Frustrating spins 1 on a 7-site fragment of the triangular lattice

All 7 sites have spin s = 1. H = Σ J Sᵢ·Sⱼ over 9 bonds:
J = 1 on 1–2, 2–3, 2–4, 2–5, 4–6, 5–7
J = x on 1–4, 3–5, 4–5
As x rises from 0, bound the first point x* at which the ground state's total spin changes.

Bounds are rounded outwards (lower ones down, upper ones up), and the intercepts and slopes of the states' lines are rounded up. Percentages come from the printed bounds.

Write H = A + xB. For x ≤ 0, Lieb–Mattis applies to the sublattices {1,3,4,5} and {2,6,7}, of spins 4×1 = 4 and 3×1 = 3, so S = 1. Let E be the lowest energy with S = 1, and F that of the other 7 sectors. Certified diagonalization (<0.1 s) gives, at x = 0:
S | multiplets | energy ≥ | slope ⟨B⟩ ≤
0 | 36 | −7.248 | 1.465
1 | 91 | −8.177 | 2.184
2 | 105 | −7.592 | 2.264
3 | 84 | −6.696 | 2.232
4 | 49 | −5.148 | 2.678
The 3 sectors left out have energy ≥ −3.238.

Split B into solvable pieces, with S(…) summing spins:
  0.5 S₄·S(1,5) ≥ −0.5×1×(2 + 1) = −1.5; likewise S₅·S(3,4)
  0.5 S₁·S₄ ≥ −0.5×1×(1 + 1) = −1; likewise S₃·S₅
Pairs in several pieces get their full J: 2×0.5 = 1 on 1–4, 4–5 (and pairs equivalent by symmetry). So B ≥ −2×1.5 − 2×1 = −5. By Weyl, F ≥ −7.592 − 5x while E's state at x = 0 gives E ≤ −8.176 + 2.184x, so x* ≥ 0.584/7.184 ≥ 0.0812.

E and F are concave, so they lie above their chords and below their states' lines ⟨A⟩ + x⟨B⟩. The spin holds while one of E's lines is under F's chords, and has changed once one of F's lines is under E's chords. A coarse scan first finds the spin changed at x = 1, so start there.
x = 1: E ≥ −8.361 with line −5.813 − 2.547x, and F ≥ −8.509 (S = 0) with line −5.538 − 2.969x.
  −8.176 + 2.184x minus F's chord is −0.584 at 0 and 2.517 at 1, so x* ≥ 1×0.584/3.101 ≥ 0.18.
  −5.538 − 2.969x minus E's chord is 2.639 at 0 and −0.146 at 1, so x* ≤ 1×2.639/2.785 ≤ 0.95.
x = 0.5: E ≥ −7.581 with line −7.454 − 0.251x, and F ≥ −7.293 (S = 0) with line −6.456 − 1.672x.
  [0, 0.5] is safe: at worst, where two of E's lines meet at 0.722/2.435, −7.528 < −7.415.
  −7.454 − 0.251x minus F's chord is −0.2865 at 0.5 and 0.804 at 1, so x* ≥ 0.5 + 0.5×0.2865/1.0905 ≥ 0.63.
  −5.538 − 2.969x minus E's chord is 0.5585 at 0.5 and −0.146 at 1, so x* ≤ 0.5 + 0.5×0.5585/0.7045 ≤ 0.90.
x = 0.8: E ≥ −7.917 with line −6.431 − 1.856x, and F ≥ −7.949 (S = 0) with line −5.867 − 2.602x.
  −6.431 − 1.856x minus F's chord is −0.066 at 0.5 and 0.0332 at 0.8, so x* ≥ 0.5 + 0.3×0.066/0.0992 ≥ 0.699.
  −5.867 − 2.602x minus E's chord is 0.413 at 0.5 and −0.0316 at 0.8, so x* ≤ 0.5 + 0.3×0.413/0.4446 ≤ 0.779.
x = 0.75: E ≥ −7.829 with line −6.596 − 1.642x, and F ≥ −7.822 (S = 0) with line −5.957 − 2.485x.
  [0.5, 0.75] is safe: at worst, at 0.75, −7.827 < −7.822.
  −6.596 − 1.642x minus F's chord is −0.0055 at 0.75 and 0.0394 at 0.8, so x* ≥ 0.75 + 0.05×0.0055/0.0449 ≥ 0.7561.
  −5.957 − 2.485x minus E's chord is 0.00825 at 0.75 and −0.028 at 0.8, so x* ≤ 0.75 + 0.05×0.00825/0.03625 ≤ 0.7614.
x = 0.765: E ≥ −7.8541 with line −6.5467 − 1.7088x, and F ≥ −7.8593 (S = 0) with line −5.9303 − 2.5214x.
  −6.5467 − 1.7088x minus F's chord is −0.0063 at 0.75 and 0.005368 at 0.765, so x* ≥ 0.75 + 0.015×0.0063/0.011668 ≥ 0.7580.
  −5.9303 − 2.5214x minus E's chord is 0.00765 at 0.75 and −0.005071 at 0.765, so x* ≤ 0.75 + 0.015×0.00765/0.012721 ≤ 0.7591.

So 0.7580 ≤ x* ≤ 0.7591. The width is 0.15% of the lower end, and Weyl's bound reached 11% of that end. To first order in x, S = 0 would cross at (−7.248 + 8.177)/(2.184 − 1.465) ≈ 1.29. Classical spins start to cant near 0.293. Further diagonalization finds a ground state with S = 0 at x = 0.761, 1, 1.5, 2, 3 and 5; S = 1 at x = 10.